Replacing the long-range repulsion in a C₁₂H₁₂ non-Kekulé diradical with one octagon by a short-range lower bound

The molecule is C₁₂H₁₂, with the SMILES [CH2]C1=CC(=C)C=CC(=C)C([CH2])=C1. Its 12 carbons, numbered in that order, have one π orbital each, and the 12 bonds are 1–2–3–4–5, 6–7–8–9, 10–11, 2–12, 4–6, 8–10 and 10–12. The Hamiltonian is H = −t Σ hᵢⱼ + U Σ nᵢ↑nᵢ↓ + Σ Vᵢⱼ(nᵢ − 1)(nⱼ − 1), where hᵢⱼ = Σσ (c†ᵢσ cⱼσ + h.c.) hops along a bond. Here t = 2.4 eV and U = 8 eV. The geometry is idealized as flat, with bonds of 1.4 Å, regular rings and radial bonds from the rings. The last sum has each pair of atoms once. At r Å apart, Vᵢⱼ is the screened form U/(2√(1 + 0.6117r²)) rounded to 0.01 eV, which at the shortest distances gives 2.70 eV at 1.40 Å, 1.93 eV at 2.328 Å and 1.84 eV at 2.47 Å.

E₀ is the lowest energy of this finite Pariser–Parr–Pople model with 12 π electrons. How much of the repulsion can a short-range model keep, while staying below it as an operator?

Bounds are rounded outwards (lower ones down, upper ones up), and the uniform repulsion W is rounded down. Errors come from the printed numbers.

Up to one-body terms the repulsion is ½Σᵢⱼ Vᵢⱼnᵢnⱼ, with Vᵢᵢ = U. Some of its rows are:
atom 1: 8.00, 2.70, 1.93, 1.30, 1.08, 1.05, 0.98, 1.05, 0.84, 1.30, 1.08, 1.93
atom 2: 2.70, 8.00, 2.70, 1.77, 1.30, 1.42, 1.32, 1.42, 1.05, 1.77, 1.30, 2.70
atom 3: 1.93, 2.70, 8.00, 2.70, 1.93, 1.77, 1.42, 1.32, 0.98, 1.42, 1.05, 1.77
atom 4: 1.30, 1.77, 2.70, 8.00, 2.70, 2.70, 1.77, 1.42, 1.05, 1.32, 0.98, 1.42
atom 5: 1.08, 1.30, 1.93, 2.70, 8.00, 1.93, 1.30, 1.05, 0.84, 0.98, 0.78, 1.05
atom 6: 1.05, 1.42, 1.77, 2.70, 1.93, 8.00, 2.70, 1.77, 1.30, 1.42, 1.05, 1.32

Put xᵢ = nᵢ − 1, so that Σxᵢ = 0; all eigenvalues below are on such neutral vectors. If V − W is positive semidefinite on them, dropping ½x·(V − W)x can only lower the energy. This is Onsager's argument, and it leaves the repulsion W and a one-body potential. The simpler model's ground state, tried in the full H, also gives an upper bound. A uniform on-site W can be as large as V's least eigenvalue, 4.581 eV, whose charge pattern is (0.05, −0.34, 0.28, −0.32, 0.05, 0.29, −0.32, 0.44, −0.13, −0.43, 0.11, 0.32). With W = 4.58 eV, the dropped term's mean in H's numerical ground state is spread over V's eigenvectors as follows.

eigenvalue v | ⟨x²⟩ along it | ½(v − 4.58)⟨x²⟩
4.581 | 0.5424 | 0.0003
4.745 | 0.5022 | 0.041
4.808 | 0.5047 | 0.058
5.158 | 0.4369 | 0.126
5.385 | 0.4107 | 0.165
5.749 | 0.2848 | 0.166
5.969 | 0.2550 | 0.177
6.481 | 0.2117 | 0.201
6.993 | 0.1413 | 0.170
9.567 | 0.0703 | 0.175
10.595 | 0.0733 | 0.220

A small semidefinite program then chooses, for each of three ranges, a W that is positive semidefinite on neutral vectors and makes that mean nearly least, and V − W ⪰ 0 is checked exactly after rounding. The longest-ranged W is not shown. The table has each entry where some W isn't 0.

atom or pair | V | W on-site | W up to one bond
1 | 8.00 | 5.84 | 5.56
2 | 8.00 | 4.26 | 5.67
3 | 8.00 | 4.97 | 5.76
4 | 8.00 | 4.20 | 5.06
5 | 8.00 | 5.94 | 5.60
6 | 8.00 | 4.76 | 5.78
7 | 8.00 | 4.88 | 5.60
8 | 8.00 | 4.11 | 5.21
9 | 8.00 | 5.64 | 5.40
10 | 8.00 | 4.23 | 5.37
11 | 8.00 | 5.51 | 5.80
12 | 8.00 | 5.05 | 5.39
1–2 | 2.70 | 0 | 0.64
2–3 | 2.70 | 0 | 0.67
2–12 | 2.70 | 0 | 0.52
3–4 | 2.70 | 0 | 0.49
4–5 | 2.70 | 0 | 0.18
4–6 | 2.70 | 0 | 0.33
6–7 | 2.70 | 0 | 0.69
7–8 | 2.70 | 0 | 0.32
8–9 | 2.70 | 0 | 0.23
8–10 | 2.70 | 0 | 0.39
10–11 | 2.70 | 0 | 0.48
10–12 | 2.70 | 0 | 0.33

Each interacting model's energy is certified by Barta's inequality in Lieb's cone of spin-reflection-positive states, in about 15 s. The best determinant found, with Sᶻ = 1, gives −19.762 eV, which is 1.726 eV above the last row's upper bound. Errors are measured from that bound, as shares of this correlation energy.

W | largest eigenvalue of V − W | dropped term's mean in H's state | Σ⟨nᵢ↑nᵢ↓⟩ in the simpler model | E₀ ≥ | E₀ ≤ | lower bound's error
none (Hartree) | 10.60 | 9.364 | degenerate | −33.850 | – | 716%
uniform on-site | 6.02 | 1.499 | 1.90 | −23.118 | −21.343 | 94%
on-site | 5.73 | 1.077 | 1.83 | −22.647 | −21.395 | 67%
up to one bond | 4.55 | 0.579 | 1.79 | −22.098 | −21.454 | 35%
up to two bonds | 2.75 | 0.253 | 1.75 | −21.748 | −21.480 | 15%
all of V | 0.00 | 0.000 | 1.72 | −21.489 | −21.488 | –

Cutting V off in the fluctuations x, while keeping the one-body potential, isn't safe. Taking U alone or U and the bonds' Vᵢⱼ as W leaves least eigenvalues of −3.42 and −3.46 eV in V − W, and gives energies of about −17.645 and −21.258 eV, both above E₀.